H₄³⁺ as an irregular planar cluster, lowest π state: a lower bound from the local energy, built term by term

An electron moves around these fixed nuclei, with positions (x, y, z) in bohr:
  1: charge 1 at (0.3, 0.8, 0)
  2: charge 1 at (−0.7, −1, 0)
  3: charge 1 at (−1.3, 0.5, 0)
  4: charge 1 at (1.6, −0.2, 0)
E is the lowest level that is odd in z. In atomic units, without the constant repulsion between the nuclei, H = −∇²/2 + V, where V is the sum over the nuclei of −(charge)/(distance from the nucleus). The lowest such state is χ = z times a positive function, as it has no nodes beyond those that its symmetry forces. Since ∇²χ = 0, ∇²(χf) = χΔf, where Δf = ∇²f + 2∇χ·∇f/χ.
A variational calculation with many Gaussians gives E ≈ −1.2463 (computed). The task is to prove a lower bound without a basis set.

Terms that are alike share a coefficient, and are written as sums:
  Σ is over all the nuclei
  Σ_A is over nucleus 1
  Σ_B is over nucleus 2
  Σ_C is over nucleus 3
  Σ_D is over nucleus 4
  Σ_K is over the pair (2, 3), 1.6 apart
  Σ_L is over the pair (1, 3), 1.6 apart
  Σ_M is over the pair (1, 4), 1.6 apart
Inside a sum, a is the electron's distance from the first nucleus and b from the second. So |∇a| = 1 and Δa = 4/a, and c = ∇a·∇b is the cosine of the angle between the directions to the two nuclei. Also r² = x² + y² + z².

The local energy of φ = χ exp(−S) is
  W = Hφ/φ = V + ΔS/2 − |∇S|²/2.
For any state ψ of this symmetry, integration by parts gives ⟨ψ|H − W|ψ⟩ = ∫|∇ψ − ψ∇φ/φ|²/2 ≥ 0, so E ≥ inf W (Barta's inequality). Here S must be finite inside the region. It may have cusps, but no kink across a surface, which would add a delta function to W. W is concave in the coefficients of S, so optimizing them is a convex problem with one constraint for each configuration, and only a few constraints are active. Adding a multiple of f to S changes W at the rate Δf/2 − ∇S·∇f. It can raise the best bound by at most its coefficient times the sum of these rates, weighted by the active constraints' Lagrange multipliers. Limits are for ε → 0⁺. Where W diverges, the constraint is that its leading coefficient is not negative, and the rates are those of that coefficient. The rates use the printed coefficients. Multipliers and optimized values are only computed. The multipliers add up to 1, apart from those where W diverges, and negligible ones are left out. “Proved” means that W ≥ the bound was verified for all configurations by interval arithmetic on boxes, with 1/r as a coordinate far away, and with each pole bounded through its coefficient. Proved bounds are rounded down, and the gaps and their percentages come from the bounds and E as printed.

Start with S = α Σ_A(a) + β Σ_B(a) + γ Σ_C(a) + δ Σ_D(a), a product of orbitals on all the nuclei. W's poles at the nuclei must not be negative, so α ≥ 1/2, β ≥ 1/2, γ ≥ 1/2 and δ ≥ 1/2. But far away all the ∇a are parallel, so |∇S|² tends to at least 4, and the best bound is only −2. S needs each cusp only near its own nucleus.

Each new term comes from a scan of simple ones, with additive constants sized from the variational calculation. Every candidate in turn is added, with all the coefficients roughly optimized, and one is picked by how close its bound comes to the computed E, with a penalty for a long formula. The other candidates shown are sampled afterwards, favouring those that gain, but leaving out any that beat it or nearly tie. Pairs of the candidates shown are tried too, though some may be skipped. A pair is kept only if it looks clearly better than those tried that include the term picked and have no tiny coefficient. The search also tries dropping a term that it added earlier, or changing any additive constant in it. These tries are reported only when they are adopted.

Round 1. About 320 candidates are tried for a term ηf, including these:
  f = (x³ − 3xy²)/(1 + r²)³, Δf = −66x³/(1 + r²)⁴ + 198xy²/(1 + r²)⁴ + 48r²x³/(1 + r²)⁵ − 144r²xy²/(1 + r²)⁵.
  f = (x³ − 3xy²)/(3 + r²)³, Δf = −66x³/(3 + r²)⁴ + 198xy²/(3 + r²)⁴ + 48r²x³/(3 + r²)⁵ − 144r²xy²/(3 + r²)⁵.
  f = ln(Σ(exp(−0.5a))), for which, with m for the sum, ∇m = Σ((−0.5 exp(−0.5a))∇a), Δm = Σ((0.25 − 2/a) exp(−0.5a)) and Δf = Δm/m − |∇m|²/m².
  f = Σ_M(ln(1 + ab)), Δf = Σ_M(4a/(b(1 + ab)) + 4b/(a(1 + ab)) + 2c/(1 + ab) − a²/(1 + ab)² − b²/(1 + ab)² − 2abc/(1 + ab)²).
With all the coefficients optimized again:
  f | best η | bound
  (x³ − 3xy²)/(1 + r²)³ | no gain (meaning under about 1% of what is left to gain)
  (x³ − 3xy²)/(3 + r²)³ | no gain
  ln(Σ(exp(−0.5a))) | −1.7 | −1.272
  Σ_M(ln(1 + ab)) | 0.39 | −1.663
Keep ln(Σ(exp(−0.5a))), so that S = α Σ_A(a) + β Σ_B(a) + γ Σ_C(a) + δ Σ_D(a) + η ln(Σ(exp(−0.5a))).
With η = −1.71, δ = 0.094, γ = 0.135, β = 0.14 and α = 0.18, E ≥ −1.274 is proved, which leaves a gap of 0.028 to the computed E.
At the optimum, the active constraints are:
  (1) (0.03, 0.01, 1.66), 1.9 from nucleus 1: multiplier 0.671
  (2) (1.1, 1.7, 0), 1.2 from nucleus 1: multiplier 0.15
  (3) (−2.25, 0.23, 0), 0.99 from nucleus 3: multiplier 0.09
  (4) (−1.4, −1.7, 0), 0.99 from nucleus 2: multiplier 0.08
  (5) (2.4, −0.2, 0), 0.80 from nucleus 4: multiplier 0.009

Round 2. About 250 candidates are tried for a term ζf, including these:
  f = ln(Σ(1/(3 + a))), for which, with m for the sum, ∇m = Σ((−1/(3 + a)²)∇a), Δm = Σ(2/(3 + a)³ − 4/(a(3 + a)²)) and Δf = Δm/m − |∇m|²/m².
  f = Σ_K(1/(3 + ab)), Δf = Σ_K(−4a/(b(3 + ab)²) − 4b/(a(3 + ab)²) − 2c/(3 + ab)² + 2a²/(3 + ab)³ + 2b²/(3 + ab)³ + 4abc/(3 + ab)³).
  f = √(10 + r²), Δf = 5/√(10 + r²) − r²/((10 + r²)√(10 + r²)).
  f = Σ_A(a²/(5 + a)), Δf = Σ_A(10/(5 + a) − 8a/(5 + a)² + 2a²/(5 + a)³).
  f = Σ_L(b/(5 + a)), Δf = Σ_L(4/(b(5 + a)) − 4b/(a(5 + a)²) − 2c/(5 + a)² + 2b/(5 + a)³).
With all the coefficients optimized again:
  f | rates at (1), (2), (3), (4), (5) | weighted sum | best ζ | bound
  ln(Σ(1/(3 + a))) | 0.015, 0.019, 0.0034, 0.016, −0.015 | 0.014 | 0.92 | −1.2596
  Σ_K(1/(3 + ab)) | 0.021, 0.034, −0.027, −0.014, 0.032 | 0.016 | 0.32 | −1.2686
  √(10 + r²) | 0.15, −0.047, −0.15, −0.14, −0.24 | 0.067 | 0.33 | −1.2545
  Σ_A(a²/(5 + a)) | 0.10, 0.25, −0.22, −0.35, −0.16 | 0.055 | 0.26 | −1.2637
  Σ_L(b/(5 + a)) | −0.010, −0.095, 0.097, −0.012, −0.091 | −0.014 | −0.73 | −1.2681
Keep √(10 + r²), so that S = α Σ_A(a) + β Σ_B(a) + γ Σ_C(a) + δ Σ_D(a) + η ln(Σ(exp(−0.5a))) + ζ√(10 + r²).
With ζ = 0.33, η = −2.1, δ = −0.008, γ = 0.032, β = 0.047 and α = 0.086, E ≥ −1.2549 is proved, which leaves a gap of 0.0086.
At the optimum, the active constraints are:
  (1) (0.3, −0.1, 1.1), 1.4 from nucleus 1: multiplier 0.43
  (2) (−2.3, −0.5, 0), 1.4 from nucleus 3: multiplier 0.28
  (3) (1.5, 1.8, 0), 1.6 from nucleus 1: multiplier 0.16
  (4) (1.5, 3.8, 0), 3.2 from nucleus 1: multiplier 0.13

Round 3. About 240 candidates are tried for a term κf, including these:
  f = Σ_M(1/(1 + ab)), Δf = Σ_M(−4a/(b(1 + ab)²) − 4b/(a(1 + ab)²) − 2c/(1 + ab)² + 2a²/(1 + ab)³ + 2b²/(1 + ab)³ + 4abc/(1 + ab)³).
  f = Σ_L(ab/(a + b)), Δf = Σ_L(4a/(b(a + b)) + 4b/(a(a + b)) + 2c/(a + b) − 2a(3 + c)/(a + b)² − 2b(3 + c)/(a + b)² + 4ab(1 + c)/(a + b)³).
  f = Σ_M(ln(a² + b²)), Δf = Σ_M(20/(a² + b²) − 4a²/(a² + b²)² − 4b²/(a² + b²)² − 8abc/(a² + b²)²).
  f = z²/(10 + r²)², Δf = 6/(10 + r²)² − 36z²/(10 + r²)³ + 24r²z²/(10 + r²)⁴.
  f = x²/(10 + r²)², Δf = 2/(10 + r²)² − 36x²/(10 + r²)³ + 24r²x²/(10 + r²)⁴.
  f = x²/(10 + r²), Δf = 2/(10 + r²) − 18x²/(10 + r²)² + 8r²x²/(10 + r²)³.
With all the coefficients optimized again:
  f | rates at (1), (2), (3), (4) | weighted sum | best κ | bound
  Σ_M(1/(1 + ab)) | −0.041, 0.046, 0.11, 0.044 | 0.019 | 0.013 | −1.25441
  Σ_L(ab/(a + b)) | 0.19, 0.039, −0.076, −0.44 | 0.023 | 0.028 | −1.25414
  Σ_M(ln(a² + b²)) | 0.69, −0.46, −0.16, −0.52 | 0.075 | 0.0049 | −1.25438
  z²/(10 + r²)² | −0.0024, 0.012, 0.013, 0.0042 | 0.0050 | 0.46 | −1.25352
  x²/(10 + r²)² | 0.0061, −0.022, −0.0068, 0.00074 | −0.0045 | −0.64 | −1.25245
  x²/(10 + r²) | 0.073, −0.33, −0.10, −0.0046 | −0.078 | −0.047 | −1.25255
Keep x²/(10 + r²)², so that S = α Σ_A(a) + β Σ_B(a) + γ Σ_C(a) + δ Σ_D(a) + η ln(Σ(exp(−0.5a))) + ζ√(10 + r²) + κx²/(10 + r²)².
With κ = −0.7, ζ = 0.34, η = −1.95, δ = 0.008, γ = 0.0513, β = 0.0572 and α = 0.1046, E ≥ −1.2526 is proved, which leaves a gap of 0.0063.
At the optimum, the active constraints are:
  (1) (0, −0.2, 1.14), 1.5 from nucleus 1: multiplier 0.43
  (2) (1.1, 2.2, 0), 1.6 from nucleus 1: multiplier 0.23
  (3) (1.4, 3.5, 0), 2.9 from nucleus 1: multiplier 0.17
  (4) (−2, −0.2, 0), 0.99 from nucleus 3: multiplier 0.11
  (5) (−1.4, −2.1, 0), 1.3 from nucleus 2: multiplier 0.05
  (6) (2.1, −0.2, 0), 0.50 from nucleus 4: multiplier 0.01

Round 4. About 240 candidates are tried for a term νf, including these:
  f = Σ_L((a − b)⁴), Δf = Σ_L(16(a − b)³/a − 16(a − b)³/b + 24(1 − c)(a − b)²).
  f = ln(3 + r²), Δf = 10/(3 + r²) − 4r²/(3 + r²)².
  f = Σ_K((a − b)²/(a + b)²), Δf = Σ_K(8(a − b)/(a(a + b)²) − 8(a − b)/(b(a + b)²) + 4(1 − c)/(a + b)² − 8(a − b)²/(a(a + b)³) − 8(a − b)²/(b(a + b)³) + 12(1 + c)(a − b)²/(a + b)⁴).
  f = Σ_C(a²/(5 + a)), Δf = Σ_C(10/(5 + a) − 8a/(5 + a)² + 2a²/(5 + a)³).
  f = Σ_D(1/(3 + a²)), Δf = Σ_D(8a²/(3 + a²)³ − 10/(3 + a²)²).
  f = Σ_K(1/(3 + ab)).
With all the coefficients optimized again:
  f | rates at (1), (2), (3), (4), (5), (6) | weighted sum | best ν | bound
  Σ_L((a − b)⁴) | 0.52, −1.8, 0.32, −17, 0.27, −4.4 | −2.0 | −0.00015 | −1.2523
  ln(3 + r²) | 0.51, −0.31, −0.43, −0.13, −0.34, −0.24 | 0.041 | 0.047 | −1.2514
  Σ_K((a − b)²/(a + b)²) | 0.060, 0.0023, 0.0029, 0.15, 0.0074, 0.0051 | 0.044 | 0.0070 | −1.2523
  Σ_C(a²/(5 + a)) | 0.253, −0.237, −0.543, 0.423, −0.196, −0.450 | −0.0058 | no gain
  Σ_D(1/(3 + a²)) | −0.019, 0.034, 0.028, 0.026, 0.027, −0.32 | 0.0054 | no gain
  Σ_K(1/(3 + ab)) | −0.024, 0.032, 0.020, −0.066, 0.037, 0.036 | −0.0046 | no gain
Keep ln(3 + r²), so that S = α Σ_A(a) + β Σ_B(a) + γ Σ_C(a) + δ Σ_D(a) + η ln(Σ(exp(−0.5a))) + ζ√(10 + r²) + κx²/(10 + r²)² + ν ln(3 + r²).
With ν = 0.05, κ = −0.9, ζ = 0.39, η = −2.06, δ = −0.024, γ = 0.026, β = 0.025 and α = 0.075, E ≥ −1.2516 is proved, which leaves a gap of 0.0053.
At the optimum, the active constraints are:
  (1) (1, 2.7, 0), 2.0 from nucleus 1: multiplier 0.438
  (2) (0.1, −0.5, 1.3), 1.6 from nucleus 2: multiplier 0.31
  (3) (−1.06, −0.26, 0.73), 1.1 from nuclei 2 and 3: multiplier 0.18
  (4) (1.4, 1.1, 0), 1.1 from nucleus 1: multiplier 0.07
  (5) (1.8, −0.2, 0), 0.20 from nucleus 4: multiplier 0.002

Round 5. About 240 candidates are tried for a term τf, including these:
  f = Σ_L((a − b)²), Δf = Σ_L(20 − 8a/b − 8b/a − 4c).
  f = xy/(10 + r²)², Δf = 24r²xy/(10 + r²)⁴ − 36xy/(10 + r²)³.
  f = Σ_A(1/(1 + a²)), Δf = Σ_A(8a²/(1 + a²)³ − 10/(1 + a²)²).
  f = Σ_B(√(10 + a²)), Δf = Σ_B(5/√(10 + a²) − a²/((10 + a²)√(10 + a²))).
With all the coefficients optimized again:
  f | rates at (1), (2), (3), (4), (5) | weighted sum | best τ | bound
  Σ_L((a − b)²) | −0.31, 0.59, −0.61, −3.3, −1.5 | −0.30 | −0.0049 | −1.2509
  xy/(10 + r²)² | −0.0062, 0.0010, −0.0047, −0.016, 0.0041 | −0.0044 | −0.48 | −1.2500
  Σ_A(1/(1 + a²)) | 0.14, 0.075, 0.049, −0.078, 0.12 | 0.088 | 0.018 | −1.2506
  Σ_B(√(10 + a²)) | −0.65, 0.34, 0.57, −0.25, −0.19 | −0.095 | −0.0068 | −1.2511
Keep xy/(10 + r²)², so that S = α Σ_A(a) + β Σ_B(a) + γ Σ_C(a) + δ Σ_D(a) + η ln(Σ(exp(−0.5a))) + ζ√(10 + r²) + κx²/(10 + r²)² + ν ln(3 + r²) + τxy/(10 + r²)².
With τ = −0.5, ν = 0.04, κ = −0.4, ζ = 0.373, η = −2.054, δ = −0.01, γ = 0.0376, β = 0.0274 and α = 0.0683, E ≥ −1.2501 is proved, which leaves a gap of 0.0038.

In all, S = 0.0683 Σ_A(a) + 0.0274 Σ_B(a) + 0.0376 Σ_C(a) − 0.01 Σ_D(a) − 2.054 ln(Σ(exp(−0.5a))) + 0.373√(10 + r²) − 0.4x²/(10 + r²)² + 0.04 ln(3 + r²) − 0.5xy/(10 + r²)²
gives E ≥ −1.2501. The gap is 0.30% of the binding energy, −E.